The mixture A₄B₃C in a three-dimensional trap, with Gaussian forces

Four bosons A of mass 3, three bosons B of mass 1 and one particle C of mass 2 move in ℝ³, each with p²/2m + ½mx² (ħ = ω = 1). A pair at distance r has V = −0.5 exp(−r²) for AA, V = −2 exp(−r²) for AB, V = −0.5 exp(−r²) for AC, V = 0.5 exp(−r²) for BB and V = exp(−r²) for BC. E is the ground-state energy.

Bounds, including those on the pairs' levels, are rounded outwards (lower ones down, upper ones up). The gap and percentages come from the printed numbers.

The total mass is 12 + 3 + 2 = 17. Post's identity makes H − 3/2 a sum of pair terms ½wp² + ½kr² + V, with k = mm′/17 and w = (m + m′)²/(17mm′). Bazley's projection certifies their levels.
pair | number | k | w | √(wk) | first order | level ≥
AA | 6 | 9/17 | 4/17 | 0.3529 | 0.5294 − 0.2324 | 0.2778
AB | 12 | 3/17 | 16/51 | 0.23529 | 0.3529 − 0.5611 | −0.5752
AC | 4 | 6/17 | 25/102 | 0.2941 | 0.4412 − 0.2014 | 0.2162
BB | 3 | 1/17 | 4/17 | 0.11765 | 0.1765 + 0.0962 | 0.2431
BC | 3 | 2/17 | 9/34 | 0.17647 | 0.2647 + 0.2530 | 0.4206
So E ≥ 1.5 + 6 × 0.2778 − 12 × 0.5752 + 4 × 0.2162 + 3 × 0.2431 + 3 × 0.4206 = −0.8797.

The internal kinetic energy of A₄ and B₃ can be reshared, since any normalized mix of pᵢ − P/N, pⱼ − P′/N′ and two species' relative momentum is conjugate to r, with P and P′ their total momenta. A share s from N bosons of total mass M gives like pairs w = 4s/M, and n unlike pairs √w = Σ√(s(N − 1)²/Mn) + √((M + M′)²/17MM′n). A gives 0.438 (was 12/17) to AA, 0.486 (was 3/17) to AB and 0.076 (was 2/17) to AC; B gives 0.974 (was 12/17) to AB, 0.016 (was 3/17) to BB and 0.01 (was 2/17) to BC (0.76 s to optimize).
pair | w, rounded down | √(wk) | first order | level ≥
AA | 0.438 × 1/3 ≥ 0.14600 | 0.2780 | 0.4170 − 0.2655 | 0.1296
AB | [√(0.486 × 1/16) + √(0.974 × 1/9) + √(25/816)]² ≥ 0.46007 | 0.2849 | 0.4274 − 0.4731 | −0.3507
AC | [√(0.076 × 3/16) + √(49/408)]² ≥ 0.21708 | 0.2768 | 0.4152 − 0.2098 | 0.1806
BB | 0.016 × 4/3 ≥ 0.021333 | 0.03542 | 0.0531 + 0.2465 | 0.1533
BC | [√(0.01 × 4/9) + √(25/306)]² ≥ 0.12425 | 0.1209 | 0.1814 + 0.3463 | 0.3608
Now E ≥ 1.5 + 6 × 0.1296 − 12 × 0.3507 + 4 × 0.1806 + 3 × 0.1533 + 3 × 0.3608 = 0.3339.

From above take exp(−½Σar²), with a = 0.78 for AA, 0.51 for AB, 0.42 for AC, 0.049 for BB and 0.021 for BC. A pair has ⟨r²⟩ = (3/2)R and ⟨exp(−r²)⟩ = (1 + R)^(−3/2), where R is its resistance in a network of conductances a. Modes within A have stiffness 4 × 0.78 + 3 × 0.51 + 1 × 0.42 = 5.07 and within B have stiffness 4 × 0.51 + 3 × 0.049 + 1 × 0.021 = 2.208. Energies are rounded up.
pair | R | (3/4)a(1/m + 1/m′) | (3/4)kR | ⟨V⟩ | all such pairs
AA | 2/5.07 ≈ 0.3945 | 0.3900 | 0.1567 | −0.3036 | 1.4586
AB | (3/4)/5.07 + (2/3)/2.208 + 1/6.181 ≈ 0.61165 | 0.5100 | 0.0810 | −0.9775 | −4.6380
AC | (3/4)/5.07 + 1/1.7424 ≈ 0.7219 | 0.2625 | 0.1911 | −0.2212 | 0.9296
BB | 2/2.208 ≈ 0.9058 | 0.0735 | 0.0400 | 0.1901 | 0.9108
BC | (2/3)/2.208 + 1/1.381 ≈ 1.026 | 0.0237 | 0.0906 | 0.3468 | 1.3833
With the centre of mass, E ≤ 1.5443.

So 0.3339 ≤ E ≤ 1.5443. The gap 1.2104 is 7.6% of the trial state's Σ|⟨V⟩| = 16.0, and resharing closed 50% of Post's. Gaussians of the unrounded widths overshoot the reshared levels by totals of 0.0065 for AA, 0.2199 for AB, 0.0594 for AC, 0.2834 for BB and 0.5023 for BC, leaving 0.1389 for the trial state's extra kinetic energy and rounding. Attraction wins, as E is below the free 12. Without the trap this state has internal energy −3.024 or less, so some of the atoms bind by themselves.

Changing only AB gives:
V for AB | A's share to AB | Post | reshared | upper
2 exp(−r²) | 0.067 | 13.675 | 13.759 | 15.187
−exp(−r²) | 0.302 | 5.648 | 6.025 | 6.816
−4 exp(−r²) | 0.692 | −16.732 | −13.553 | −11.882